Moment bounds for two spin-3/2 ions joined by a ligand at 95°

The cluster has eight orbitals and 10 electrons, with model parameters in eV:
- ions A and B: orbitals d₁, d₂ and d₃ at ε = −2; U = 3, J = 0.5
- ligand L: orbitals x and y at ε = −6; U = 3, J = 0.6
Each atom has Σ εᵢnᵢ + U Σ nᵢ↑nᵢ↓, plus Kanamori's (U − 5J/2)nᵢnⱼ − 2J Sᵢ·Sⱼ + J(c†ᵢ↑c†ᵢ↓cⱼ↓cⱼ↑ + h.c.) for each pair of its orbitals. The hopping −t Σσ (c†ᵢσ cⱼσ + h.c.) has t = 0.74 for A(d₁)–L(x); t = −0.74 for B(d₁)–L(x); t = 0.68 for A(d₁)–L(y) and B(d₁)–L(y).

E(S) is this finite model's lowest energy with total spin S, measured from −15 eV, the rounded minimum without hopping. Do high-degree operators on single atoms or bilinears between atoms give the better lower bound?

Bounds are rounded outwards (lower ones down, upper ones up). Gaps and percentages come from the printed numbers, and those marked ≤ are rounded up.

Writing n(s) for n electrons with spin s, the interacting atoms have these lowest energies at and near their fillings:
- A and B: 2(0) at −1.5; 2(1) at −2.5; 3(1/2) at 0; 3(3/2) at −1.5; 4(0) at 4.5; 4(1) at 3.5
- L: 2(0) at −9.6; 2(1) at −10.8; 3(1/2) at −12; 4(0) at −12

Without hopping, a lowest state has 3(3/2) on A, 4(0) on L and 3(3/2) on B, at −1.5 − 12 − 1.5. With it, numerical eigenvectors give E(0) ≤ −0.3869, E(1) ≤ −0.38700, E(2) ≤ −0.38715 and E(3) ≤ −0.38739. For certified lower bounds we minimize ⟨H⟩ over symmetric moments that make ⟨X†Y⟩ positive semidefinite for X and Y in one list for the whole cluster, in a state annihilated by Σnᵢ − 10, by the total Sᶻ − S and S⁺, and by operators that lead to an impossible sector. The list always has 1, c, c† and the bilinears within each atom.

One route adds the bilinears between atoms, which gives the D, Q and G conditions. The other makes each interacting atom's density matrix positive, and adds the spin-½ parts of its cubic operators c†cc and quintic ones c†c†ccc, with adjoints, in which just one orbital, a hopping one, appears an odd number of times. For example, with A's orbitals numbered in order, the commutator of c₁↑ with that atom's energy is −2c₁↑ + 3n₁↓c₁↑ + 1.5n₂↑c₁↑ + 2n₂↓c₁↑ − 0.5S⁻₂c₁↓ + 0.5c†₁↓c₂↓c₂↑ + 1.5n₃↑c₁↑ + 2n₃↓c₁↑ − 0.5S⁻₃c₁↓ + 0.5c†₁↓c₃↓c₃↑. Spin dressing adds Sᶻc↑ + S⁻c↓, with an ion's spin and another atom's hopping electron.

constraints | moments for each S | seconds | E(1) ≥ | E(2) ≥ | E(3) ≥ | gap/|E(2)|
atomic density matrices | 249, 249, 249 | 0.8 | −0.4263 | −0.4145 | −0.3888 | 7.1%
those + cubic | 489, 489, 489 | 2.2 | −0.3971 | −0.3934 | −0.38740 | 1.6%
those + cubic + quintic | 1769, 1769, 1769 | 61 | −0.3968 | −0.3931 | −0.38740 | 1.5%
DQG | 364, 364, 364 | 1.2 | −0.38719 | −0.38717 | −0.38740 | ≤0.01%
DQG + atomic density matrices | 447, 447, 447 | 2.4 | −0.38716 | −0.38717 | −0.38740 | ≤0.01%
both routes | 1887, 1887, 1887 | 78 | −0.38715 | −0.38717 | −0.38740 | ≤0.01%
both + spin dressing | 2343, 2343, 2343 | 136 | −0.38702 | −0.38717 | −0.38740 | ≤0.01%

For the quintet, which hopping takes down to −0.387 eV, DQG ends within 0.02 meV, while the atomic route leaves 5.95 meV. These are some uncertified optimal moments for S = 2, each rounded on its own, where a hop is Σσ (c†c + h.c.).

mean of | first row | with cubic | DQG | last row | trial state, symmetrized
electrons in A(d₁) | 1.000 | 1.026 | 1.036 | 1.036 | 1.036
electrons in A(d₂) | 1.021 | 1.005 | 1.000 | 1.000 | 1.000
electrons in L(x) | 1.943 | 1.959 | 1.961 | 1.961 | 1.961
electrons in L(y) | 1.974 | 1.966 | 1.968 | 1.968 | 1.968
electrons in B(d₁) | 1.000 | 1.026 | 1.036 | 1.036 | 1.036
electrons in B(d₂) | 1.021 | 1.005 | 1.000 | 1.000 | 1.000
spin squared on A | 3.678 | 3.685 | 3.688 | 3.688 | 3.688
spin squared on B | 3.678 | 3.685 | 3.688 | 3.688 | 3.688
hop A(d₁)–L(x) | 0.386 | 0.284 | 0.273 | 0.273 | 0.273
hop A(d₁)–L(y) | 0.188 | 0.254 | 0.249 | 0.249 | 0.249
hop L(x)–B(d₁) | −0.386 | −0.284 | −0.273 | −0.273 | −0.273
hop L(y)–B(d₁) | 0.188 | 0.254 | 0.249 | 0.249 | 0.249
spin product of A and B | −0.724 | −0.728 | −0.732 | −0.732 | −0.732

Scaling every hopping changes the comparison as follows, leaving out S = 3 (within 1 meV throughout).

S | factor | E(S) ≤ | with cubic | gap | DQG | gap
1 | 0.25 | −0.025177 | −0.025224 | 0.19% | −0.025180 | ≤0.02%
1 | 0.5 | −0.099860 | −0.10057 | 0.71% | −0.099876 | ≤0.02%
1 | 2 | −1.3983 | −1.509 | 7.9% | −1.4001 | 0.13%
1 | 4 | −5.7809 | −5.918 | 2.4% | −5.8198 | 0.67%
2 | 0.25 | −0.025178 | −0.025208 | 0.12% | −0.025179 | ≤0.01%
2 | 0.5 | −0.099872 | −0.10033 | 0.46% | −0.099874 | ≤0.01%
2 | 2 | −1.39964 | −1.4632 | 4.5% | −1.39972 | ≤0.01%
2 | 4 | −5.1471 | −5.352 | 4.0% | −5.1549 | 0.15%